¹¹³I in the d5/2–g7/2 shell model with a surface delta force

¹¹³I is modelled as three protons and ten neutrons outside an inert ¹⁰⁰Sn core, in the finite basis of the orbits 1d5/2 and 0g7/2 at ε = 0 and 0.2 MeV. They interact only through the surface delta force −4πA δ(Ω₁₂), with all radial integrals set to 1 and A = 0.3 MeV for pairs of isospin 0 and 0.25 MeV for isospin 1. Bound the ground-state energy E, the lowest of 28,899 levels.

Bounds are rounded outwards (lower ones down, upper ones up). Gaps come from the printed numbers, and each set of other percentages is rounded to sum to 100%, counting any unlisted rest.

Diagonal elements of the interaction V, in MeV:
d5/2–d5/2, J = 0…5: −0.75, −0.49, −0.17, −0.27, −0.07, −0.43
d5/2–g7/2, J = 1…6: −1.54, −0.56, −0.37, −0.38, −0.16, −0.49 (T = 0) and 0, −0.06, 0, −0.13, 0, −0.35 (T = 1)
g7/2–g7/2, J = 0…7: −1.00, −0.63, −0.24, −0.30, −0.12, −0.28, −0.06, −0.49
Between J = 0 pairs in d5/2, g7/2, V ≈ [−0.75, −0.87; −0.87, −1.00].

Average over all determinants of protons (d5/2)³, neutrons (d5/2)⁶ (g7/2)⁴. Pair counts times means of the unrounded V, isospin 0 then 1, are 10.5·(−0.386) + 25.5·(−0.150) for d5/2–d5/2, 6·(−0.450) + 30·(−0.125) for d5/2–g7/2 and 6·(−0.143) for g7/2–g7/2. With Σε = 0.8, this centroid gives E ≤ −14.38.

H is the sum over 78 pairs of V + (ε₁ + ε₂)/12, whose lowest eigenvalues, with their (J, T), are at least −2.081 (1, 0), −1.732 (0, 1), −0.549 (1, 0) and −0.544 (2, 0). So E ≥ 78·(−2.081) ≥ −162.32. By Sasaki's bound one pair state holds at most (13 − 1)/2 = 6 pairs, so filling the multiplets gives E ≥ 18·(−2.081) + 18·(−1.732) + 18·(−0.549) + 24·(−0.544) ≥ −91.58.

Minimizing ⟨H⟩ over two-body density matrices that obey necessary conditions gives a lower bound. Coupled to good angular momentum, the matrix has 43 entries, with ⟨T²⟩ ≥ 63/4. D, Q and G require ⟨O†O⟩ ≥ 0 for O = aa, a†a† and a†a, and T1 and T2 require ⟨O†O + OO†⟩ ≥ 0 for a†a†a† and a†a†a, in blocks labelled by the rank and isospin of O. Where a row's optimum clearly violates a block not yet imposed, one is named. The last row gives up isospin averaging, to fix exactly Z = 3 valence protons.
conditions | blocks, largest size | E ≥ | gap | violated eigenvalue | time
D | 14, 3 | −140.80 | 2896% | G(1, 0): −5.1 | 20 ms
DQ | 28, 3 | −140.80 | 2896% | G(1, 0): −5.1 | 50 ms
DG | 30, 4 | −23.76 | 122% | T2(7/2, 1/2): −0.33 | 60 ms
DQG | 44, 4 | −23.76 | 122% | T2(7/2, 1/2): −0.33 | 0.1 s
+T1 | 63, 17 | −23.13 | 107% | T2(7/2, 1/2): −0.24 | 0.2 s
+T2 | 84, 49 | −20.83 | 53% | – | 0.9 s
+sharp Z | 88, 97 | −19.69 | 26% | – | 6 s
From above, Hartree–Fock (0.2 s) gives −16.03 and diagonalization (28,899 states, 2 s) gives −18.60. So −19.69 ≤ E ≤ −18.60 MeV, with the lower bound from the +sharp Z row, whose own certificate isn't printed. Gaps to that upper bound are shares of 4.22 MeV, the trial state's gain below the centroid.

In the trial state, the DQG certificate's squares make up its gap of 5.16 MeV (G 89%, D 11%). Of its 16 G blocks, these matter most. Listed, from unrounded values, are the lowest eigenvalue at the DQ optimum, the MeV lost if the block is dropped, its squares' value in the trial state, and the main transitions in its leading square.
block | eigenvalue | loss | value | transitions
(1, 0) | −5.11 | 12 | 0.25 | 37% g7/2→d5/2, 28% d5/2→g7/2, 25% g7/2→g7/2
(3, 0) | −5.11 | 7.6 | 0.22 | 45% g7/2→g7/2, 31% d5/2→d5/2, 14% g7/2→d5/2
(5, 0) | −5.11 | 6.1 | 0.27 | 36% g7/2→d5/2, 27% g7/2→g7/2, 25% d5/2→g7/2
(1, 1) | −1.40 | 2.7 | 2.34 | 34% g7/2→d5/2, 31% d5/2→g7/2, 25% g7/2→g7/2
(2, 1) | −1.40 | 0.070 | 0.32 | 45% g7/2→d5/2, 26% g7/2→g7/2, 19% d5/2→d5/2
(4, 1) | −1.40 | 0.061 | 0.40 | 38% g7/2→g7/2, 22% d5/2→d5/2, 21% g7/2→d5/2
(3, 1) | −1.41 | 0.048 | 0.20 | 47% g7/2→g7/2, 25% g7/2→d5/2, 23% d5/2→g7/2
(2, 0) | −3.54 | 0.041 | 0.03 | 63% g7/2→d5/2, 36% d5/2→g7/2

The orbits' occupations (uncertified), and the number of pairs in the fullest J = 0 isotriplet, with I the total spin:
optimum | d5/2 | g7/2 | pairs | ⟨I²⟩
DQ | 5.67 | 7.33 | 61.50 | −1782.3
DQG | 5.66 | 7.34 | 0.77 | 0.0
+T1 | 5.65 | 7.35 | 0.67 | 0.0
+T2 | 6.24 | 6.76 | 2.11 | 0.3
Hartree–Fock | 6.62 | 6.38 | 1.33 | 35.6
diagonalization | 6.44 | 6.56 | 2.92 | 8.8
The +T2 optimum is still no state, as an odd number of nucleons has ⟨I²⟩ ≥ 3/4.

The lowest level of each of these spins, with the same H, has these two lower bounds and upper bound:
I | DQG | +T2, proton number fixed exactly | E ≤
1/2 | −23.75 | −19.68 | −17.46
3/2 | −23.73 | −19.65 | −17.69
5/2 | −23.69 | −19.59 | −18.60
7/2 | −23.63 | −19.51 | −18.50
9/2 | −23.56 | −19.39 | −17.56
11/2 | −23.47 | −19.25 | −17.51
13/2 | −23.36 | −19.08 | −17.45
These figures can't order I = 1/2, 3/2, 7/2, 9/2, 11/2 or 13/2 against I = 5/2.